Bounds on ground-state correlations in the extended Hubbard model of polydendralene

An infinite chain of C2H2 units is modelled by one π orbital on each of the sites A, B (carbon). Each cell's bonds, with the far end's cell offset in brackets, are of two types:
  α: A–B, with t = 2.6
  β: A–A(1), with t = 2.2
Coordination numbers are 3 for A, and 1 for B.

  H = Σ_bonds [−t T_ij + V q_i q_j] + Σ_sites (U/2) q_i²,

with T_ij = Σ_σ (c†_iσ c_jσ + h.c.) and q_i = n_i − 1. Here V = 5 and U = 11. Energies are in eV. There is n = 1 electron per site, and e is the ground-state energy per site. What can be proved about ⟨q(B0)²⟩ and ⟨q(A0) q(A1)⟩ and about other local means, in any ground state averaged over the translations and point symmetries of H? Sites are named by position, so B1 is site B of cell 1.

Bounds and proved ranges are rounded outwards (lower ends down, upper ends up). Percentages and ratios come from the printed numbers.

Averaging also over spin rotations and the particle–hole symmetry changes none of the means bounded here. The state's expectation values (moments) have the given density, and obey four more kinds of constraint. Minimizing and maximizing a mean over all symmetric moments that do so is a semidefinite program, whose dual certifies the range.

Positivity: ⟨O†O⟩ ≥ 0 for every O on one bond, and for all linear combinations of the following. Operators are taken from windows: those of radius 0 to 5, counted in bonds, around the site B0 hold 1, 2, 4, 8, 12 and 16 sites. The largest supplies c_i; b_i. That of radius 4 supplies S_i; {n_i, n_i²}; c_i c_i; c†_i c_j; c_i c_j; ñ_i c_j; S_i c_j; c†_i c_j c_j; S_i S_j. Here a pair i, j is a bond; ñ_i = n_i − 1; b_iσ = (2n_i,−σ − 1)c_iσ; S is the spin. Adjoints and all spin components are included. Positivity is also imposed for all O on the sites A0 B0 A1 B1. These involve 806 moments and give e ≥ −1.8716.

Energy: a ground state lies below every trial state. Uncorrelated sites, filled at random so as to minimize just the on-site terms, have energy 0. A Hartree–Fock state in a doubled cell (local spins up to 0.35, hardly any net spin) gives e ≤ −1.5117. Matrix-product states of bond dimension 16 and 40 give e ≤ −1.8316 and −1.8335. So the moments' energy is held below −1.8335.

Stationarity: ⟨[H, O]⟩ = 0 for every number-conserving O. A search among O of low degree gave seven independent equations with no new moments, raising the bound to −1.8711.

Stability: the state is a ground state of H − μN for some chemical potential μ, so ⟨O†[H − μN, O]⟩ ≥ 0. This is imposed for linear combinations of one-site operators from the window of radius 4. Particle–hole symmetry allows μ = 0, so they may add or remove particles. For Hermitian O it is the sum rule ⟨[O, [H, O]]⟩ ≥ 0:
  O = q(B0) gives 2.6⟨T(A0,B0)⟩ ≥ 0.

The table has the proved ranges as constraints are added, and then as some are weakened again.
constraints | ⟨q(B0)²⟩ | ⟨q(A0) q(A1)⟩ | seconds
single bonds and energy | 0.000 to 0.964 | −0.939 to 0.218 | 0.2
positivity and energy | 0.179 to 0.363 | −0.215 to −0.052 | 11
+ stationarity | 0.213 to 0.339 | −0.208 to −0.056 | 12
+ stability | 0.213 to 0.339 | −0.208 to −0.056 | 13
all four, with the mean-field ceiling −1.5117 | 0.105 to 0.569 | −0.464 to 0.006 | 12
no energy ceiling | 0.000 to 0.807 | −0.881 to 0.041 | 11
no energy ceiling and no stability | 0.000 to 1.000 | −0.926 to 1.000 | 10
For ⟨q(B0)²⟩, stationarity narrows the range by 32%. With no ceiling it is 6.4 times as wide, and there stability cuts 19% of the range. For ⟨q(A0) q(A1)⟩, stationarity narrows the range by 6.7%. With no ceiling it is 6.1 times as wide, and there stability cuts 52% of the range.

With all constraints, and P_ij = c†_i↑ c†_i↓ c_j↓ c_j↑ + h.c., the proved ranges are these, beside uncertified values.
mean | bonds apart | proved range | best trial state | mean field
⟨q(B0)²⟩ | 0 | 0.213 to 0.339 | 0.274 | 0.261
⟨q(A0)²⟩ | 0 | 0.300 to 0.422 | 0.338 | 0.364
⟨T(A0,B0)⟩ | 1 | 1.353 to 1.682 | 1.608 | 1.352
⟨T(A0,A1)⟩ | 1 | 0.410 to 0.756 | 0.527 | 0.687
⟨T(A0,B2)⟩ | 3 | −0.226 to 0.063 | −0.068 | −0.102
⟨S(A0)·S(B0)⟩ | 1 | −0.498 to −0.349 | −0.456 | −0.261
⟨S(A0)·S(A1)⟩ | 1 | −0.150 to 0.004 | −0.063 | −0.112
⟨S(A0)·S(B1)⟩ | 2 | −0.041 to 0.112 | 0.045 | 0.092
⟨S(A0)·S(A2)⟩ | 2 | −0.121 to 0.142 | 0.006 | 0.068
⟨S(B0)·S(B1)⟩ | 3 | −0.270 to 0.022 | −0.092 | −0.125
⟨q(A0) q(A1)⟩ | 1 | −0.208 to −0.056 | −0.090 | −0.059
⟨q(A0) q(B0)⟩ | 1 | −0.318 to −0.191 | −0.249 | −0.228
⟨q(A0) q(A2)⟩ | 2 | −0.033 to 0.149 | 0.021 | −0.001
⟨q(A0) q(B1)⟩ | 2 | −0.001 to 0.131 | 0.041 | −0.006
⟨P(A0,B0)⟩ | 1 | 0.172 to 0.240 | 0.221 | 0.228
⟨P(A0,A1)⟩ | 1 | −0.012 to 0.098 | 0.036 | 0.059

The sign of the spin correlation is antiferromagnetic for ⟨S(A0)·S(B0)⟩, and left open for ⟨S(A0)·S(A1)⟩, ⟨S(A0)·S(B1)⟩, ⟨S(A0)·S(A2)⟩ and ⟨S(B0)·S(B1)⟩. The ranges prove, for instance, ⟨T(A0,B0)⟩ > ⟨T(A0,A1)⟩, ⟨S(A0)·S(A1)⟩ > ⟨S(A0)·S(B0)⟩ and ⟨P(A0,B0)⟩ > ⟨P(A0,A1)⟩. They exclude the mean-field value of ⟨T(A0,B0)⟩, ⟨S(A0)·S(B0)⟩ and ⟨q(A0) q(B1)⟩. The energy itself is known to 2.1% of the 1.8335 gained over the uncorrelated sites: −1.8711 ≤ e ≤ −1.8335 eV.